A one-dimensional cluster A₃B₂ with contact forces

The real line holds three bosons A of mass 9 and two bosons B of mass 1. H = Σpᵢ²/2mᵢ + Σgᵢⱼδ(xᵢ − xⱼ) over ten pairs (ħ = 1), where g(AA) = −2, g(AB) = −1 and g(BB) = 1. Is A₃B₂ stable, and where is the bottom E of its spectrum?

Decimal bounds, including those on the margin of stability, are rounded outwards (lower ones down, upper ones up). Percentages come from the printed bounds.

A pair of reduced mass μ has the cusp exp(−κ|x|), with κ = −μg: κ(AA) = 2 × 9/2 = 9, κ(AB) = 1 × 9/10 = 9/10 and κ(BB) = −1 × 1/2 = −1/2. So A₂ is bound at −½ × 9 × 2 = −9 and AB is bound at −½ × 9/10 × 1 = −9/20.

Hall–Post: the internal kinetic energy is the sum of the pairs' relative ones with weights (mᵢ + mⱼ)/29, and each weight divides that pair's energy. Dropping the BB repulsion leaves E ≥ −3 × 9/(18/29) − 6 × (9/20)/(10/29) = −5133/100 = −51.3300.

Barta: E is at least the least Hψ/ψ of any positive ψ. The product ψ of the ten cusps cancels every δ, and decays in each gap at the rate a = Σκ of the pairs spanning it. With vᵢ = −∂ᵢ ln ψ/mᵢ, the six orderings up to reflection have
ordering | a | v | Hψ/ψ = −Σ½mv² | probability, rounded to sum to 1
AAABB | 99/5, 108/5, 27/5, 11/5 | −11/5, −1/5, 9/5, 16/5, 11/5 | −1089/50 − 9/50 − 729/50 − 128/25 − 121/50 = −1102/25 | 0.3466
AABAB | 99/5, 108/5, 101/5, 11/5 | −11/5, −1/5, 7/5, 2, 11/5 | −1089/50 − 9/50 − 49/50 − 18 − 121/50 = −1084/25 | 0.0927
AABBA | 99/5, 108/5, 101/5, 99/5 | −11/5, −1/5, 7/5, 2/5, 11/5 | −1089/50 − 9/50 − 49/50 − 2/25 − 1089/50 = −224/5 | 0.0103
ABAAB | 99/5, 101/5, 101/5, 11/5 | −11/5, −2/5, 0, 2, 11/5 | −1089/50 − 2/25 − 18 − 121/50 = −1057/25 | 0.0991
ABABA | 99/5, 101/5, 101/5, 99/5 | −11/5, −2/5, 0, 2/5, 11/5 | −1089/50 − 2/25 − 2/25 − 1089/50 = −1093/25 | 0.0055
BAAAB | 11/5, 101/5, 101/5, 11/5 | −11/5, −2, 0, 2, 11/5 | −121/50 − 18 − 18 − 121/50 = −1021/25 | 0.4458
The least value, in AABBA, proves E ≥ −224/5 = −44.8000. The probabilities go as 1/Πa, halved for ABABA and BAAAB with no separate mirror image, and averaging with their unrounded values gives E ≤ −42.3958.

The v need not be a gradient. Squaring ∂ᵢ + mᵢvᵢ proves E ≥ −max Σ½mv² whenever the separation speeds of two neighbours, before and after their exchange, add up to at least −2g: 4 for AA, 2 for AB and −2 for BB. The optimum rounds to this, with v reversed and negated in mirror images.
ordering | v | Σ½mv²
AAABB | −2.18, −0.18, 1.82, 2.91, 1.91 | 42.4955
AABAB | −2.18, −0.18, 1.08, 1.99, 2.24 | 42.44405
AABBA | −2.16, −0.16, 1.38, 0.38, 2.13 | 42.55085
ABAAB | −2.18, −0.73, 0.01, 2.01, 2.3 | 42.47815
ABABA | −2.17, −0.46, 0, 0.46, 2.17 | 42.5917
BAAAB | −2.55, −2, 0, 2, 2.55 | 42.5025
In AAABB, for instance, AA has 2 × 2 = 4, AB has 1.09 + 0.91 = 2 with AABAB and BB has 2 × (−1) = −2. Hence E ≥ −42.5917.

For an upper bound, let the rate in a gap depend freely on the two groups that it separates: a = 19.7 for A–A₂B₂, 2.3 for B–A₃B, 21.5 for A₂–AB₂, 20.3 for AB–A₂B and 5.2 for B₂–A₃.
ordering | probability | v | Σ½mv² | contacts Σga
AAABB | 0.3656 | −197/90, −0.2, 163/90, 2.9, 2.3 | 43.35 | −39.4 − 43 − 5.2 + 2.3 = −85.3
AABAB | 0.0937 | −197/90, −0.2, 1.2, 2, 2.3 | 43.11 | −39.4 − 21.5 − 20.3 − 2.3 = −83.5
AABBA | 0.0109 | −197/90, −0.2, 1.2, 0.6, 197/90 | 44.20 | −39.4 − 21.5 + 20.3 − 19.7 = −60.3
ABAAB | 0.0992 | −197/90, −0.6, 0, 2, 2.3 | 42.39 | −19.7 − 20.3 − 40.6 − 2.3 = −82.9
ABABA | 0.0058 | −197/90, −0.6, 0, 0.6, 197/90 | 43.48 | −19.7 − 20.3 − 20.3 − 19.7 = −80
BAAAB | 0.4248 | −2.3, −2, 0, 2, 2.3 | 41.29 | −2.3 − 40.6 − 40.6 − 2.3 = −85.8
The unrounded entries give E ≤ −42.4348, and sums of 3, 8 and 24 such functions, with identical particles told apart and then symmetrized, give −42.4416, −42.4532 and −42.4579 (5.8 s).

Against E ≤ −42.4579, relative gaps are 21% for Hall–Post, 5.5% for Barta and 0.082% for the unrounded v, whose bound is −42.4927 (20 ms). Dropping the BB repulsion lowers that to −43.657. Uncertified, the optimum's multipliers (and the trial state) give probability 0.386 (0.407) to BAAAB, 0.401 (0.381) to AAABB and 0.100 (0.100) to ABAAB, the trial state's three likeliest orderings, while ⟨δ⟩ is 12.12 (12.12) for AA, 2.21 (2.21) for AB and 0.99 (1.05) for BB.

The same bound on the fragments gives thresholds of at least −39.8253 for B + A₃B, −36 for B₂ + A₃, at least −11.7390 for A + A₂B₂, at least −11.1751 for AB + A₂B and at least −9.6464 for A₂ + AB₂. So A₃B₂ is stable, by at least 2.6326, or about 6.2% of |E|.